How much do the electrons of Po²⁴⁺ repel?

The polonium ion Po²⁴⁺ has 60 electrons and a fixed nucleus, with H = Σᵢ(−½∇ᵢ² − 84/rᵢ) + W (continuum, nonrelativistic, atomic units), where W sums 1/rᵢⱼ over 1770 pairs. Bound ⟨W⟩ and ⟨Σ1/rᵢ⟩ in an exact ground state, of energy E.

Bounds are rounded outwards (lower ones down, upper ones up). The gap and percentages come from the printed numbers.

The Hartree–Fock determinant [Kr] 4d¹⁰ 4f¹⁴ ¹S gives E ≤ −20446. So for any number t, a lower bound L on H + tW gives, in the ground state, t⟨W⟩ ≥ L − E ≥ L + 20446. Smearing the 60 electrons to Gaussians of width s lowers their repulsion, and their difference from a screening charge (charges q shaped like exp(−r²/a²)) has a positive Coulomb energy. Dropping that square gives Onsager's inequality W ≥ Σᵢu(rᵢ) − D, with u(r) = maxₛ[Σq erf(r/√(a² + s²))/r − 1/(√(2π)s)] and D = ΣΣqq′/√(π(a² + a′²)). That leaves independent electrons, whose lowest levels we add up. At t = 0, (q, a) = (1.6, 0.017), (6.1, 0.049), (16, 0.13), (35.9, 0.34) gives D ≤ 6576.57 (the unrounded sum of self-energies near 60.1, 303, 786, 1512 and cross terms near 212, 220, 190, 793, 719, 1781). At a few radii, with one term for each Gaussian and the smeared electron's self-energy last, adding the terms as rounded:

r | best s | u(r) | screened charge 84 − ru
0.01 | 0.012 | 81 + 135 + 138 + 119 − 33 = 440 | 79.6
0.02 | 0.015 | 63 + 128 + 137 + 119 − 27 = 420 | 75.6
0.05 | 0.024 | 31.5 + 98.2 + 130.3 + 118.0 − 16.6 = 361.4 | 65.9
0.1 | 0.038 | 16.0 + 59.6 + 112.6 + 115.1 − 10.5 = 292.8 | 54.7
0.2 | 0.063 | 8.0 + 30.5 + 76.0 + 105.3 − 6.3 = 213.5 | 41.3
0.5 | 0.14 | 3.20 + 12.20 + 31.99 + 67.89 − 2.85 = 112.43 | 27.8
1 | 0.38 | 1.60 + 6.10 + 15.99 + 35.70 − 1.05 = 58.34 | 25.7

Lower bounds on the filled levels of −½∇² − 84/r + u are 1s² −3104.79, 2s² −551.23, 2p⁶ −534.04, 3s² −152.09, 3p⁶ −143.55, 3d¹⁰ −127.27, 4s² −52.79, 4p⁶ −48.88, 4d¹⁰ −41.51, 4f¹⁴ −31.30, so E ≥ −14206.62 − 6576.57 ≥ −20784. That gap, 338 or 1.7% of the upper bound's size, gets divided by t, so t can't be small, while a large t distorts the atom.

The ground state's kinetic energy is |E| (virial theorem), so rescaling it gives the sharper 2|E| − t⟨W⟩ ≤ 2√(|E||L|). As |E| − √(|E||L|) grows with |E| here, 20446 may stand for |E|. The table shows both versions.

t | L | ⟨W⟩, plain | ⟨W⟩, rescaled
−1 | −28224 | ≤ 7778 | ≤ 7153
−0.95 | −27794 | ≤ 7735 | ≤ 7143
−0.7 | −25731 | ≤ 7550 | ≤ 7117
−0.5 | −24190 | ≤ 7488 | ≤ 7174
−0.3 | −22749 | ≤ 7677 | ≤ 7472
−0.2 | −22067 | ≤ 8105 | ≤ 7951
−0.1 | −21412 | ≤ 9660 | ≤ 9549
0.1 | −20184 | ≥ 2620 | ≥ 2628
0.2 | −19616 | ≥ 4150 | ≥ 4192
0.3 | −19087 | ≥ 4530 | ≥ 4607
0.5 | −18147 | ≥ 4598 | ≥ 4735
0.7 | −17371 | ≥ 4392 | ≥ 4571
1 | −16418 | ≥ 4028 | ≥ 4248

At t = −0.7, with u and D multiplied by 0.3, (q, a) = (1.9, 0.018), (6.4, 0.05), (15.7, 0.12), (36, 0.24) gives 0.3D ≤ 2563.89 (the unrounded sum of self-energies near 24.0, 98.0, 246, 646 and cross terms near 77.5, 83.2, 96.2, 262, 318, 713) and, per electron, the lower bounds 1s² −3379.23, 2s² −764.53, 2p⁶ −758.43, 3s² −306.62, 3p⁶ −303.13, 3d¹⁰ −296.60, 4s² −160.84, 4p⁶ −158.89, 4d¹⁰ −155.23, 4f¹⁴ −150.23, so H + tW ≥ −23166.66 − 2563.89 ≥ −25731. Hence ⟨W⟩ ≤ 2(20446 − √(20446 × 25731))/(−0.7) ≤ 7117.

At t = 0.5, with u and D multiplied by 1.5, (q, a) = (4.4, 0.028), (16.6, 0.11), (22.2, 0.35), (13.6, 1.1) gives 1.5D ≤ 6996.64 (the unrounded sum of self-energies near 414, 1499, 843, 101 and cross terms near 1089, 471, 92.0, 1700, 346, 443) and, per electron, the lower bounds 1s² −2980.15, 2s² −463.72, 2p⁶ −439.95, 3s² −98.88, 3p⁶ −88.21, 3d¹⁰ −67.88, 4s² −18.95, 4p⁶ −14.97, 4d¹⁰ −7.90, 5s² −2.04, 5p⁶ −0.97, 6s² −0.04, 6p⁴ −0.02, so H + tW ≥ −11150.04 − 6996.64 ≥ −18147. Hence ⟨W⟩ ≥ 2(20446 − √(20446 × 18147))/0.5 ≥ 4735.

So 4735 ≤ ⟨W⟩ ≤ 7117, around the determinant's 6359. The width is 37% of that value and 7.0 times the energy gap, and rescaling removed 18% of the plain interval. The virial theorem also gives 84⟨Σ1/rᵢ⟩ = ⟨W⟩ + 2|E|, so ⟨Σ1/rᵢ⟩ is between (4735 + 40892)/84 ≥ 543 and (7117 + 41568)/84 ≤ 580. The determinant has 2 × 83.5 + 2 × 19.7 + 6 × 19.8 + 2 × 7.7 + 6 × 7.7 + 10 × 7.6 + 2 × 3.4 + 6 × 3.4 + 10 × 3.2 + 14 × 3.0 ≈ 564, subshell by subshell. The ratio of repulsion to nuclear attraction, ⟨W⟩/(⟨W⟩ + 2|E|), lies between 0.102 and 0.149.